The saturation field of the Hubbard model on the body-centred cubic lattice

Spin-½ electrons move on an infinite three-dimensional lattice. The bond vectors, in the lattice basis, are (1,0,0), (0,1,0), (0,0,1), (1,1,1). Each site has eight bonds.

  H = −Σ_bonds t T_ij + Σ_sites (U/2) q_i²,

with T_ij = Σ_σ (c†_iσ c_jσ + h.c.) and q_i = n_i − 1. Here t = 1 and U = 6. There is n = 1 electron per site. A field adds −ω times the total Sᶻ. What is the least ω = ω_c at which the state with all spins up is a ground state?

Bounds are rounded outwards (lower ones down, upper ones up), and Lanczos's values of Δ up. Percentages come from the printed bounds.

A lower bound on ω_c. The polarized state cannot hop, and is an eigenstate of H with energy 0 per site. If one flipped spin changes H by Δ, a dilute gas of them wins for ω < −Δ. Apply S⁻_i, summed over the cells R with phase exp(ik·R) at k = (π, π, π). Lanczos's recursion from this state has the diagonal elements 0, 6, 6, 6, 6 and squared couplings 32, 76, 1084/19, 356644/5149. Two vectors give Δ = 3 − √(9 + 32) ≤ −3.4031, and further ones −5.8635, −7.1331 and −7.9684.
A larger basis has every configuration, up to translation, that H reaches in a few steps from a flip within one site. With 91 of them, the lowest Δ is about 0.000 at k = (0, 0, 0), −1.380 at (0, 0, π/2), −2.735 at (0, 0, π), −3.042 at (0, π, π/2), −3.493 at (2π/3, 2π/3, 2π/3), −5.557 at (π, π, π/2) and −7.293 at (π, π, π). At k = (π, π, π) the proved bounds are:
steps | configurations | ω_c is at least
1 | 9 | 3.4031
2 | 35 | 5.8635
3 | 91 | 7.2932
4 | 189 | 8.1231
6 | 559 | 8.9619
7 | 855 | 9.1869
The flip can also fall apart. A hole at k = (π, π, π) changes H by at most −5.0000, and a distant down electron at k = (0, 0, 0) by at most −5.0000, so ω_c ≥ 10, which is better.

An upper bound. Spread the terms of one cell of H − ωSᶻ over equivalent places in a cluster operator h. The whole is then a positive sum of symmetric copies of h, so if all spins up is lowest in each, it is an exact ground state. The table has the least ω for which this was proved, with each type of term's total shared equally and with the shares optimized. Sites are named by position, so 100 is the site at (1,0,0).
row | sites | bonds | equal weights | optimized | excess over 10 | seconds
(a) | 000 001 | 1 | 13.279 | 13.279 | 33% | <0.1
(b) | 000 001 011 | 2 | 13.582 | 12.358 | 24% | <0.1
(c) | 000 001 011 111 | 4 | 11.904 | 11.904 | 19% | <0.1
(d) | 000 001 010 111 | 3 | 14.820 | 11.862 | 19% | <0.1
(e) | 000 001 010 011 111 | 6 | 11.957 | 11.576 | 16% | <0.1
(f) | 000 001 011 101 112 | 4 | 16.196 | 11.545 | 15% | 0.1
(g) | 000 001 011 101 111 112 | 8 | 12.442 | 11.345 | 13% | 0.5
(h) | 000 011 101 110 111 222 | 5 | 17.564 | 11.323 | 13% | 0.4
(i) | 000 001 010 011 101 111 112 | 10 | 12.236 | 11.183 | 12% | 2
(j) | 000 011 101 111 121 211 222 | 6 | 18.890 | 11.158 | 12% | 2

Row (a), with sites numbered from 1 as listed, has bonds 12. At ω = 13.28, take
  h = −4 T_12 + 3(q_1² + q_2²)/2 − 13.28(Sᶻ_1 + Sᶻ_2)/2.
All spins up has −6.64. With Sᶻ lower by ½, 1, 3/2, … the lowest levels exceed that by about 0.82, 0.0006, 7.46, 13.28. So ω_c ≤ 13.28. The table's 13.279 has a separate certificate, not shown, with less rounded coefficients.

Row (b) has bonds 12 23. At ω = 12.36, take
  h = −4(T_12 + T_23)/2 + 0.911(q_1² + q_3²)/2 + 2.089 q_2² − 6.18(Sᶻ_1 + Sᶻ_3)/2 − 6.18 Sᶻ_2.
All spins up has −6.18. The levels exceed that by about 0.35, 0.0007, 1.71, 2.95, 8.49, 12.36. So ω_c ≤ 12.36. The table's 12.358 has a separate certificate.

Row (f) has bonds 12 23 24 25. At ω = 11.55, take
  h = −4(T_12 + T_23 + T_24 + T_25)/4 + 1.114(q_1² + q_3² + q_4² + q_5²)/4 + 1.886 q_2² − 5.777(Sᶻ_1 + Sᶻ_3 + Sᶻ_4 + Sᶻ_5)/4 − 5.773 Sᶻ_2.
All spins up has −5.775. The levels exceed that by about 0.14, 0.001, 0.87, 1.36, 2.23, 2.72, 3.63, 4.10, 8.81, 11.55. So ω_c ≤ 11.55. The table's 11.545 has a separate certificate.

Row (g) has bonds 12 15 23 24 26 35 45 56. At ω = 11.35, take
  h = −4(T_12 + T_15 + T_23 + T_24 + T_26 + T_35 + T_45 + T_56)/8 + 1.317(q_1² + q_3² + q_4² + q_6²)/4 + 1.683(q_2² + q_5²)/2 − 5.676(Sᶻ_1 + Sᶻ_3 + Sᶻ_4 + Sᶻ_6)/4 − 5.674(Sᶻ_2 + Sᶻ_5)/2.
All spins up has −5.675. The levels exceed that by about 0.11, 0.001, 0.90, 1.35, 2.25, 2.72, 3.65, 4.08, 6.03, 7.11, 9.45, 11.35. So ω_c ≤ 11.35. The table's 11.345 has a separate certificate.

Row (j) is best, and equal weights reach only 11.904. Result: 10 ≤ ω_c ≤ 11.158. So no larger complex can lie more than 1.158 per flip below the best of the trial states. The upper bound comes from row (j), by a separate certificate that is not shown.